Two strictly correlated electrons in a nanocrystal of 15 cubes

In continuous space, the density ρ is constant on unit cubes, listed with their lowest corners: A (0,1,0) 0.1, B (1,1,0) 0.2, C (1,2,0) 0.2, D (0,0,1) 0.2, E (0,1,1) 0.1, F (1,1,1) 0.1, G (2,1,1) 0.1, H (1,2,1) 0.1, J (2,2,1) 0.2, K (1,3,1) 0.1, L (0,1,2) 0.1, M (1,1,2) 0.1, P (0,2,2) 0.2, Q (1,2,2) 0.1, R (1,3,2) 0.1. Pairs at distance d repel with w = 1/d. V is the least mean repulsion of any plan, a joint distribution of the 2 positions with density ρ.

Bounds on V are rounded outwards (lower ones down, upper ones up). Gaps come from the printed numbers.

With ∫rρ = (2.6, 4, 3.1) and ∫r²ρ = 20.00, the mean d² of a pair is at most 2(20.00 − 32.37/2) = 7.63, which would need a fixed centre of mass. As w is falling and convex in d², V ≥ 0.362.

A plan on cell centres becomes a continuous one, with the same distances, when all particles slide together across their cells. This one gives V ≤ 0.419:
probability | cells | d² | repulsion, rounded
0.1 | AQ | 6 | 0.408
0.1 | BP | 6 | 0.408
0.1 | BR | 8 | 0.354
0.1 | CL | 6 | 0.408
0.1 | CM | 5 | 0.447
0.1 | DH | 5 | 0.447
0.1 | DJ | 8 | 0.354
0.1 | EJ | 5 | 0.447
0.1 | FK | 4 | 0.500
0.1 | GP | 6 | 0.408

For a lower bound, take any plan and round each coordinate up or down at random, independently and without bias, to a mesh of spacing h. That adds a variance of h²/6 on average, so if w″ ≤ κ the repulsion rises by at most κh²/6 for each pair and axis, or κh²/2 in all. Lowering 1/d to (3c² − d²)/(2c³) for d < c makes κ = 2/c³. Whatever the plan, each cell's weight goes equally to its corners, giving node occupations m. So for any potential u on the nodes, the rounded plan costs at least the mesh bound, Σmu + min(repulsion − Σu), minimized over all their configurations. For h = 1 and c = 2.8, with an optimal u rounded:
y = 1, z = 0, x = 0, 1, 2: m = 0.0125, 0.0375, 0.025; u = 0.026, 0.061, 0.051
y = 2, z = 0, x = 0, 1, 2: m = 0.0125, 0.0625, 0.05; u = 0.046, 0.1, 0.083
y = 3, z = 0, x = 1, 2: m = 0.025, 0.025; u = 0.066, 0.051
y = 0, z = 1, x = 0, 1: m = 0.025, 0.025; u = 0.005, 0.034
y = 1, z = 1, x = 0, 1, 2, 3: m = 0.05, 0.0875, 0.05, 0.0125; u = 0.071, 0.132, 0.117, 0.051
y = 2, z = 1, x = 0, 1, 2, 3: m = 0.025, 0.1, 0.1125, 0.0375; u = 0.085, 0.183, 0.16, 0.078
y = 3, z = 1, x = 1, 2, 3: m = 0.05, 0.075, 0.025; u = 0.132, 0.117, 0.051
y = 4, z = 1, x = 1, 2: m = 0.0125, 0.0125; u = 0.034, 0.02
y = 0, z = 2, x = 0, 1: m = 0.025, 0.025; u = 0.015, 0.049
y = 1, z = 2, x = 0, 1, 2, 3: m = 0.05, 0.075, 0.0375, 0.0125; u = 0.081, 0.147, 0.132, 0.061
y = 2, z = 2, x = 0, 1, 2, 3: m = 0.05, 0.1, 0.0875, 0.0375; u = 0.103, 0.195, 0.172, 0.095
y = 3, z = 2, x = 0, 1, 2, 3: m = 0.025, 0.075, 0.075, 0.025; u = 0.081, 0.147, 0.127, 0.061
y = 4, z = 2, x = 1, 2: m = 0.025, 0.025; u = 0.049, 0.034
y = 1, z = 3, x = 0, 1, 2: m = 0.0125, 0.025, 0.0125; u = 0.036, 0.076, 0.066
y = 2, z = 3, x = 0, 1, 2: m = 0.0375, 0.0625, 0.025; u = 0.058, 0.098, 0.081
y = 3, z = 3, x = 0, 1, 2: m = 0.025, 0.05, 0.025; u = 0.036, 0.081, 0.066
y = 4, z = 3, x = 1, 2: m = 0.0125, 0.0125; u = 0.01, 0
Rounded down, Σmu is 0.2110 and the minimum is 0.1345, with particles at (2, 4, 1) and (1, 1, 2).

Finer meshes, with upper bounds from sliding plans across cells of side h (the best of which stands for V in gap/V), give
h | nodes | c | mesh bound | κh²/2, rounded up | V ≥ | V ≤ | gap/V | time
1 | 50 | 2.8 | 0.345 | 0.046 | 0.299 | 0.419 | 31% | 0.03 s
1/2 | 237 | 2.6 | 0.370 | 0.015 | 0.355 | 0.394 | 10% | 0.1 s
1/3 | 652 | 2.5 | 0.3761 | 0.0072 | 0.3689 | 0.3877 | 4.9% | 0.6 s
1/4 | 1385 | 2.5 | 0.3777 | 0.0040 | 0.3737 | 0.3858 | 3.1% | 3 s

Averages over the finest plan (uncertified):
one electron in | its partner's position | distance
A, around (0.5, 1.5, 0.5) | (2.0, 2.3, 2.1) | 2.6
B, around (1.5, 1.5, 0.5) | (1.1, 2.7, 2.6) | 2.6
C, around (1.5, 2.5, 0.5) | (1.0, 1.5, 2.5) | 2.5
D, around (0.5, 0.5, 1.5) | (1.8, 2.8, 1.5) | 2.7
E, around (0.5, 1.5, 1.5) | (2.6, 2.6, 1.6) | 2.6
F, around (1.5, 1.5, 1.5) | (1.2, 3.4, 1.9) | 2.5
G, around (2.5, 1.5, 1.5) | (0.4, 2.4, 1.8) | 2.5
H, around (1.5, 2.5, 1.5) | (0.7, 0.5, 1.5) | 2.6
J, around (2.5, 2.5, 1.5) | (0.4, 1.3, 1.6) | 2.7
K, around (1.5, 3.5, 1.5) | (1.1, 1.0, 1.6) | 2.7
L, around (0.5, 1.5, 2.5) | (1.9, 2.4, 0.8) | 2.6
M, around (1.5, 1.5, 2.5) | (1.2, 2.5, 0.4) | 2.5
P, around (0.5, 2.5, 2.5) | (2.0, 1.6, 0.9) | 2.6
Q, around (1.5, 2.5, 2.5) | (1.0, 1.5, 0.3) | 2.6
R, around (1.5, 3.5, 2.5) | (1.2, 1.4, 1.0) | 2.7